The Hartree–Fock weight in 4-fluorophenol, from energy moments

4-Fluorophenol, C₆H₅FO, is the planar ring C(OH)–CH–CH–C(F)–CH–CH, numbered 1 to 6 in that order, with O7 on C1 and F8 on C4. The ring atoms lie on a circle in the yz plane, with z pointing from its centre to C1 and numbers increasing from +z towards +y, and outside bonds are radial (120° angles within substituents, O–H turned towards the next ring atom). It has C1–C2 = 1.41, C2–C3 = 1.40, C3–C4 = 1.39, C4–C5 = 1.39, C5–C6 = 1.40, C6–C1 = 1.40, C1–O7 = 1.35, C4–F8 = 1.34, O–H = 0.97 and C–H = 1.09 Å. Ĥ is the Coulomb Hamiltonian of 10 π electrons (48 more are frozen) in 8 orbitals: π₁² π₂² π₃² π₄² π₅² of Hartree–Fock (RHF) in cc-pVDZ, and the 3 virtual π combinations closest to the STO-3G space. Its rounded integrals define a finite-basis problem, not the continuum one. Energies are in mEh, with totals counted from E(RHF) = −404.436 Eh. The Fock levels are π₁ −687 (84% on F8), π₂ −594 (64% on O7), π₃ −483, π₄ −353, π₅ −312 (26% on C4), π₆ 220 (27% each on C2 and C5), π₇ 239 (34% on C1) and π₈ 453. Percentages are uncertified weights of orbitals on atoms and, below, of vectors in excitations i → a of the RHF determinant (only the largest are listed).

ψ is the lowest of 1176 ¹A′ states (in Cs), with energy E₀. Bound w = |⟨Φ|ψ⟩|², for the RHF determinant Φ, from its Lanczos coefficients a_k (diagonal) and b_k, which encode its energy moments, and a sharp floor under the second level. Bounds are rounded outwards. Widths are taken from the printed bounds; other table entries, intermediate steps and diagnostics use unrounded values.

As exceptions, (V/D)², the share of the variance and the share of the slack come from the printed numbers.

The second ¹A′ level (47% π₅ → π₆), rounded down, is β = 170. A verified Cholesky factorization of Ĥ − β plus a rank-one term proves that only ψ lies below it (this step needs the whole matrix, and is not timed below). So w is Φ's whole weight below 170. These are the heaviest excitations in ψ, each with the norm V and mean energy D of its part of ĤΦ, and the first-order weight (V/D)² (all uncertified):
excitation | coupling V | energy D | (V/D)² | weight in ψ
π₄ π₅ → π₆ π₇ | 96 | 749 | 0.016 | 0.023
π₄² → π₆² | 80 | 659 | 0.015 | 0.017
π₅² → π₇² | 72 | 639 | 0.013 | 0.014
π₃ π₄ → π₆ π₈ | 74 | 1171 | 0.0040 | 0.0093
π₃ π₅ → π₇ π₈ | 65 | 1167 | 0.0031 | 0.0077

Their V² make up 58% of the variance, b₁² = 229.49². With a₁ = 0, Cantelli's inequality gives w ≥ 170²/(170² + 229.49²) ≈ 0.354. Next, a₂ = 881.14, so the Ritz values are 440.57 ∓ √(440.57² + 229.49²) = −56.19 and 937.33. As E₀ is below the first, averaging (Ĥ − 937.33)² in Φ gives w ≤ (229.49² + 937.33²)/993.52² ≈ 0.944 (Gauss). For the other side, the pivots of the Lanczos matrix minus β start from d₁ = −170, with d₂ = 881.14 − 170 + 229.49²/170 = 1020.9. Closing the chain with a* = β + b₂²/d₂ = 170 + 427.29²/1020.9 = 348.8 makes β an eigenvalue, with the levels −93.7, 170 and 1153.6 (Gauss–Radau) and the lowest eigenvector (1, −0.4082, 0.3941). No spectrum with these moments has less weight below β (Chebyshev–Markov–Stieltjes), so w ≥ 1/(1 + 0.4082² + 0.3941²) ≈ 0.756.

Repeating this for 8 steps (7 ms to find a_k and b_k), the lowest levels also enclose E₀ (Lehmann, Ritz). The last column uses the uncertified w = 0.90826:
k | a_k | b_k | d_k | a* | E₀ ≥ | E₀ ≤ | w ≥ | w ≤ | width/(1 − w)
1 | 0 | 229 | −170 | −140 | −309.8 | 0 | 0.354 | 1 | 7.0
2 | 881 | 427 | 1021 | 349 | −93.7 | −56.1 | 0.756 | 0.944 | 2.0
3 | 1341 | 687 | 992 | 647 | −73.8 | −64.5 | 0.857 | 0.921 | 0.70
4 | 1860 | 777 | 1213 | 668 | −69.0 | −66.6 | 0.892 | 0.912 | 0.22
5 | 2238 | 999 | 1571 | 805 | −67.65 | −67.03 | 0.9030 | 0.9091 | 0.066
6 | 2858 | 1026 | 2052 | 683 | −67.25 | −67.12 | 0.9070 | 0.9085 | 0.016
7 | 2856 | 1308 | 2174 | 957 | −67.171 | −67.137 | 0.90796 | 0.90835 | 0.0043
8 | 2857 | 1419 | 1900 | 1230 | −67.154 | −67.142 | 0.90816 | 0.90831 | 0.0016

At k = 3, 80% of the slack is in the lower bound, whose spectrum puts 0.089 at 170. The true second level has 1.9×10⁻⁷, and the heaviest excited levels have 0.0074 at 437 (43% π₃ → π₇), 0.044 at 475 (28% π₄ π₅ → π₆ π₇) and 0.0036 at 524 (64% π₂ → π₇), uncertified. Lowering β to 51 or −20 would leave w ≥ 0.733 or 0.350. Knowing E₀ = −67.15 would give Eckart's w ≥ 170/237.15 ≈ 0.716, and Gordon's w ≤ 1/(1 + (67.15/229.49)²) ≈ 0.922, and then [0.880, 0.911] at k = 2, [0.9015, 0.9087] at k = 3 and [0.9067, 0.9084] at k = 4.